²⁸Al in the d5/2–s1/2 shell model with a Gaussian force

²⁸Al is modelled as five protons and seven neutrons outside an inert ¹⁶O core, in the finite basis of the orbits 0d5/2 and 1s1/2 at ε = 0 and 0.9 MeV. They interact only through the force v exp(−r₁₂²/(0.6 b)²), for oscillator orbitals of length b, with v = −72, −48, 24 and 120 MeV in triplet-even, singlet-even, triplet-odd and singlet-odd states. Bound the ground-state energy E, the lowest of 64 levels.

Bounds are rounded outwards (lower ones down, upper ones up). Gaps come from the printed numbers, and each set of other percentages is rounded to sum to 100%.

Diagonal elements of the interaction V, in MeV:
d5/2–d5/2, J = 0…5: −1.52, −0.50, −0.29, −0.68, −0.13, −1.63
d5/2–s1/2, J = 2, 3: −0.06, −1.43 (T = 0) and −0.50, 0.17 (T = 1)
s1/2–s1/2, J = 0, 1: −1.35, −2.02
Between J = 0 pairs in d5/2, s1/2, V ≈ [−1.52, −0.53; −0.53, −1.35].

Average over all determinants of protons (d5/2)⁵, neutrons (d5/2)⁶ (s1/2)¹. Pair counts times means of the unrounded V, isospin 0 then 1, are 17.5·(−1.1536) + 37.5·(−0.2748) for d5/2–d5/2 and 2.5·(−0.8602) + 8.5·(−0.1107) for d5/2–s1/2. With Σε = 0.9, this centroid gives E ≤ −32.68.

H is the sum over 66 pairs of V + (ε₁ + ε₂)/11, whose lowest eigenvalues, with their (J, T), are at least −2.048 (1, 0), −1.907 (0, 1), −1.808 (3, 0), −1.635 (5, 0), −0.794 (0, 1) and −0.691 (2, 1). So E ≥ 66·(−2.048) ≥ −135.17. By Yang's bound one pair state holds at most 12·6/(2·16) = 9/4 pairs, so filling the multiplets gives E ≥ (27/4)·(−2.048) + (27/4)·(−1.907) + (63/4)·(−1.808) + (99/4)·(−1.635) + (27/4)·(−0.794) + (21/4)·(−0.691) ≥ −104.63.

Minimizing ⟨H⟩ over two-body density matrices that obey necessary conditions gives a lower bound. Coupled to good angular momentum, the matrix has 16 entries, with ⟨T²⟩ ≥ 2. D, Q and G require ⟨O†O⟩ ≥ 0 for O = aa, a†a† and a†a, and T1 and T2 require ⟨O†O + OO†⟩ ≥ 0 for a†a†a† and a†a†a, in blocks labelled by the rank and isospin of O. Where a row's optimum clearly violates a block not yet imposed, one is named. The last row gives up isospin averaging, to fix exactly Z = 5 valence protons.
conditions | blocks, largest size | E ≥ | gap | violated eigenvalue | time
D | 8, 2 | −128.67 | 10222% | G(2, 0): −6.6 | 10 ms
DQ | 16, 2 | −39.58 | 642% | G(2, 0): −0.35 | 20 ms
DG | 20, 3 | −39.32 | 614% | Q(3, 0): −0.27 | 20 ms
DQG | 28, 3 | −36.25 | 284% | T2(3/2, 1/2): −0.044 | 30 ms
+T1 | 40, 6 | −36.25 | 284% | T2(3/2, 1/2): −0.044 | 40 ms
+T2 | 55, 18 | −35.85 | 241% | – | 90 ms
+sharp Z | 62, 36 | −34.50 | 96% | – | 0.2 s
From above, Hartree–Fock (70 ms) gives −32.95 and diagonalization (64 states, 20 ms) gives −33.61. So −34.50 ≤ E ≤ −33.61 MeV, with the lower bound from the +sharp Z row, whose own certificate isn't printed. Gaps to that upper bound are shares of 0.93 MeV, the trial state's gain below the centroid.

In the trial state, the DQG certificate's squares make up its gap of 2.64 MeV (G 76%, Q 24%). Of its 12 G blocks, these matter most. Listed, from unrounded values, are the lowest eigenvalue at the DQ optimum, the MeV lost if the block is dropped, its squares' value in the trial state, and the main transitions in its leading square.
block | eigenvalue | loss | value | transitions
(1, 0) | −0.33 | 1.1 | 0.82 | 81% d5/2→d5/2, 19% s1/2→s1/2
(3, 0) | −0.31 | 0.30 | 0.68 | 58% d5/2→d5/2, 29% s1/2→d5/2, 13% d5/2→s1/2
(5, 0) | −0.27 | 0.18 | 0.35 | 100% d5/2→d5/2
(2, 0) | −0.35 | 0.16 | 0.15 | 65% s1/2→d5/2, 35% d5/2→s1/2

The orbits' occupations (uncertified), and the number of pairs in the fullest J = 0 isotriplet, with I the total spin:
optimum | d5/2 | s1/2 | pairs | ⟨I²⟩
DQ | 9.97 | 2.03 | 5.56 | −34.5
DQG | 9.60 | 2.40 | 3.45 | 0.0
+T1 | 9.60 | 2.40 | 3.45 | 0.0
+T2 | 10.00 | 2.00 | 3.14 | 0.03
Hartree–Fock | 8.71 | 3.29 | 2.08 | 17.6
diagonalization | 10.04 | 1.96 | 2.29 | 12.0

Neighbouring nuclei, with the same H, have these two lower bounds and upper bound:
nucleus | DQG | +T2, proton number fixed exactly | E ≤
²⁶Al | −30.99 | −28.94 | −26.97
²⁷Al | −34.12 | −32.41 | −31.35
²⁸Al | −36.25 | −34.50 | −33.61
Removing a neutron from ²⁸Al changes E by 1.20 to 3.15 MeV.